Delsarte–Yudin and Cohn–Woo three-point bounds for 20 axes on ℝP⁹ with the Coulomb repulsion 1/r

N = 20 undirected axes in ℝ¹⁰ act as classical particles. Two at an angle θ have the distance r = sin θ. The energy E sums 1/r over all 190 pairs, and E₀ is its minimum.

Bounds are rounded outwards (lower ones down, upper ones up). The percentages that pairs and triples leave or close come from the printed bounds.

With t = cos²θ, a pair has f(t) = 1/(1 − t)^(1/2). The zonal polynomials of ℝP⁹ are P₁ = (10t − 1)/9, P₂ = (56t² − 24t + 1)/33, P₃ = (1344t³ − 1120t² + 210t − 5)/429, P₄ = (8448t⁴ − 10752t³ + 4032t² − 448t + 7)/1287, … By the addition theorem, each structure factor S_k = 1 + (1/10) Σ_pairs P_k(t) is a sum of squares. For h = Σ c_k P_k,
E = 200 c₀ − 10 h(1) + Σ_pairs (f − h) + 10 Σ_(k≥1) c_k S_k,
so E₀ ≥ 200 c₀ − 10 h(1) if h ≤ f and c₁, c₂, … ≥ 0.

Where should h touch f? The uniform moments are ⟨t^j⟩ = 1/10, 1/40, … If S₁ to S_m vanished, a particle's 19 partners would have Σ t^j = 20⟨t^j⟩ − 1 = 1, −1/2, … up to j = m. Rule m, the Gauss or Radau quadrature for these sums, puts w partners at each root t of a polynomial. As f's derivatives are nonnegative, its Hermite interpolant there is an h ≤ f. Each has c_k ≥ 0, and proves E₀ ≥ 10 Σ w f. The last column is the rule's own 1 + Σ w P_(m+1)(t), which no real configuration can make negative. All entries are calculated from the unrounded t and w.
m | polynomial | t (w) | f(t) | lower bound | S_(m+1)
1 | 19t − 1 | 1/19 (19) | 1.027 | 195.2064 | 0.94
At m = 2, the rule has a root outside (0, 1). Rule 1 has S₃ = 1.1, S₄ = 0.90, S₅ = 1.1, S₆ = 0.97, S₇ = 1.0, and nothing negative up to k = 12, so by duality those degrees add nothing.

The tangent at t = 0.05 is, to 6 decimals,
h = 1.025978 + 0.539989(t − 0.05)
= 0.998979 + 0.539989t
= 1.052978 + 0.48599 P₁.
Here f − h = (t − 0.05)² f⁽²⁾(ξ)/2 ≥ 0, h(1) = 1.538968 and E₀ ≥ 195.205.

Rule 1 needs equiangular axes with Σ_z (x·z)(z·y) = 2 x·y. Among the 18 triangles on a pair, positive minus negative products of cosines would number 0/√t = 0, so 9 would be positive. About one particle, each of its partners would see others at azimuthal cosines 0.187 (×9), −0.298 (×9), so (from the unrounded values) their structure factors on S⁸ would start 0, 0, 1.13, 0.9, 1.06, 1.17.

For three distinct particles x, y, z let u = x·y, v = x·z, p = y·z − uv and q = (1 − u²)(1 − v²). The zonal polynomials of the azimuths about x become Q₀ = 1, Q₁ = p, Q₂ = (9p² − q)/8, Q₃ = (11p³ − 3pq)/8, Q₄ = (143p⁴ − 66p²q + 3q²)/80, Q₅ = (39p⁵ − 26p³q + 3pq²)/16, … Averaged over triples, for i, j of the parity of k, M_k[i, j] = 18⟨u^i v^j Q_k⟩ + ⟨u^(i+j) (1 − u²)^k⟩ is positive semidefinite, by the same addition theorem, and the Gram determinant requires q ≥ p². A semidefinite program adds this up to total degree D, and interval arithmetic verifies its bound (D = 20 lost precision and is left out).
D | moments | nearest shells t (w) with w > 0.06, uncertified | lower bound | seconds
8 | 14 | 0.05 (19) | no gain | 0.2
12 | 33 | 0.05 (19) | no gain | 0.5
16 | 63 | 0.05 (19) | no gain | 0.8

The best of 1000 numerical descents has, numerically, the same distances around every particle. Its pairs lie at t = 0 (×10), 1/18 (×180), where f = 1.000, 1.029. Its verified energy gives 195.2064 ≤ E₀ ≤ 195.2185. Random positions average 202.222, so the correlation energy (the amount that the upper bound saves) is 7.004. Pairs alone leave 0.17% of the correlation energy. Triples close 0% of that at D = 8, 0% at D = 12 and 0% at D = 16, leaving 0.17%.